Handy–Bessis bounds for a linear rotor in the potential 15 cos²θ + 2 cos⁴θ, with M = 0

A linear rigid rotor at an angle θ to a field has H = J² + V, with V = 15 cos²θ + 2 cos⁴θ, in units of its rotational constant. Its angular momentum about the field is M = 0, and J is not truncated. Bound the lowest level of this sector, E₀.

Bounds, including derived ones, are rounded outwards (lower ones down, upper ones up). Widths and widening factors come from the printed numbers.

Let z = cos θ, with a prime for d/dz. The lowest state has no node, so μₜ = ∫zᵗψ dz are the moments of a positive measure. For a test function h, (H − E)h = R with
  R = (z² − 1)h″ + 2zh′ + (2z⁴ + 15z² − E)h.
At E = E₀, ∫Rψ dz = 0. Taking h = zᵗ for even t gives
  2μₜ₊₄ + 15μₜ₊₂ + [t(t + 1) − E]μₜ − t(t − 1)μₜ₋₂ = 0
With μ₀ = 1, in terms of E and μ₂,
  μ₄ = 0.5E − 7.5μ₂
  μ₆ = 1 − 3.75E + 53.25μ₂ + 0.5Eμ₂
  μ₈ = −7.5 + 23.125E + 0.25E² − 318.375μ₂ − 7.5Eμ₂
  μ₁₀ = (564 − 1387E − 60E² + 18513μ₂ + 1158Eμ₂ + 4E²μ₂)/16
  μ₁₂ = (1076 − 9315E + 982E² + 4E³ + 136785μ₂ − 13376Eμ₂ − 180E²μ₂)/32

Their Hankel matrix must be positive, also when weighted by 1 − z². For instance,
  μ₄ − μ₂² = 0.5E − 7.5μ₂ − μ₂² ≥ 0
  μ₂μ₆ − μ₄² = −0.25E² + μ₂ + 3.75Eμ₂ − 3μ₂² + 0.5Eμ₂² ≥ 0
Where that fails, some h has R > 0, which the integral above forbids at E₀. At E = 1,
  h = −z² + 1.6
  h′ = −2z
  h″ = −2
  R = −2z⁶ − 11.8z⁴ + 19z² + 0.4
R is positive for −1 < z < 1, with minimum 0.40 at z = 0. As h > 0 too, the local energy E + R/h exceeds E, and E₀ > 1 (Barta).
At E = 3.11,
  h = −z⁶ + 4.7z⁴ − 8.54z² + 5.485
  h′ = −6z⁵ + 18.8z³ − 17.08z
  h″ = −30z⁴ + 56.4z² − 17.08
  R = −2z¹⁰ − 5.6z⁸ + 14.53z⁶ − 7.747z⁴ + 1.1944z² + 0.02165
R is positive for −1 < z < 1, with minimum 0.019 at z ≈ ±0.591. Also h > 0, so E₀ > 3.11.
At E = 6,
  h = z² − 0.7
  h′ = 2z
  h″ = 2
  R = 2z⁶ + 13.6z⁴ − 10.5z² + 2.2
R is positive for −1 < z < 1, with minimum 0.28 at z ≈ ±0.598. Here h changes sign at z ≈ ±0.837. Kept only where h < 0, so that hR < 0, the test function is a trial state of energy below E, so E₀ < 6.
At E = 3.14,
  h = z⁶ − 4.5z⁴ + 8.16z² − 5.21
  h′ = 6z⁵ − 18z³ + 16.32z
  h″ = 30z⁴ − 54z² + 16.32
  R = 2z¹⁰ + 6z⁸ − 12.32z⁶ + 6.11z⁴ − 0.8124z² + 0.0394
R is positive for −1 < z < 1, with minimum 0.0072 at z ≈ ±0.298. Here h < 0, so the local energy E + R/h is below E, and E₀ < 3.14.
The table has the best bounds found as more moments are used, each with an exactly checked h. Diagonalization guides the search for E. The interval's width is relative to the first excitation energy in this sector, E₁ − E₀ ≈ 6.70.

moments up to | largest parity block | E₀ | width | seconds
z⁴ | 2 | [−0.1, 17.1] | 2.6 | 0.04
z⁶ | 2 | [1.5, 5.3] | 0.57 | 0.03
z⁸ | 3 | [2.96, 3.40] | 0.066 | 0.03
z¹⁰ | 3 | [3.117, 3.138] | 0.0031 | 0.03
z¹² | 4 | [3.129251, 3.129335] | 1.3×10⁻⁵ | 0.05
z¹⁴ | 4 | [3.129271, 3.129300] | 4.3×10⁻⁶ | 0.03
z¹⁶ | 5 | [3.12928404, 3.12928485] | 1.2×10⁻⁷ | 0.04

With moments up to z⁸: leaving out the matrix weighted by 1 − z² widens the interval to [2.96, 5.3], by a factor of 5.3.

E₀ is concave in the coefficient of z² in V, with slope ⟨z²⟩. The same method gives E₀ ≥ 2.9993208 at 14 and E₀ ≥ 3.255171 at 16. The chords to E₀ ≤ 3.12928485 at 15 put ⟨z²⟩ in [0.1258, 0.1300], and diagonalization gives 0.1279.

Perturbation theory about the free rotor multiplies its lowest state by 1 + h₁ + h₂ + …, with
  h₁ = −2.7z² − 0.1z⁴
  h₂ = (391224z² + 425247z⁴ + 31750z⁶ + 525z⁸)/189000
Its partial sums, of the terms as rounded, compare with the best bounds on E₀ as follows.

order | energy term | sum | (sum − nearer bound)/(E₁ − E₀)
0 and 1 | 5.4 | 5.400 | 0.34
2 | −32602/7875 ≈ −4.140 | 1.260 | −0.28
3 | ≈ 2.342 | 3.602 | 0.071
4 | ≈ 0.898 | 4.500 | 0.20
5 | ≈ −3.264 | 1.236 | −0.28
6 | ≈ 1.677 | 2.913 | −0.032

Let E* be the lowest level for M = 1. With test functions (1 − z²)^(1/2) h,
  R = (z² − 1)h″ + 4zh′ + (2z⁴ + 15z² + 2 − E)h
  2μₜ₊₄ + 15μₜ₊₂ + [(t + 1)(t + 2) − E]μₜ − t(t − 1)μₜ₋₂ = 0
  μ₄ = −1 + 0.5E − 7.5μ₂
  μ₆ = 8.5 − 3.75E + 50.25μ₂ + 0.5Eμ₂
  μ₈ = −48.75 + 20.125E + 0.25E² − 258.375μ₂ − 7.5Eμ₂
At E = 4.29,
  h = z⁴ − 2.6z² + 2.26
  h′ = 4z³ − 5.2z
  h″ = 12z² − 5.2
  R = 2z⁸ + 9.8z⁶ − 8.77z⁴ + 1.854z² + 0.0246
R is positive for −1 < z < 1, with minimum 0.025 at z = 0. Also h > 0, so E* > 4.29.
At E = 4.5,
  h = −z⁴ + 3z² − 2.5
  h′ = −4z³ + 6z
  h″ = −12z² + 6
  R = −2z⁸ − 9z⁶ + 14.5z⁴ − 3z² + 0.25
R is positive for −1 < z < 1, with minimum 0.083 at z ≈ ±0.341. Here h < 0, so the local energy E + R/h is below E, and E* < 4.5.
Moments up to z¹⁶ put E* in [4.35280071, 4.35280080], and E* − E₀ in [1.22351586, 1.22351676].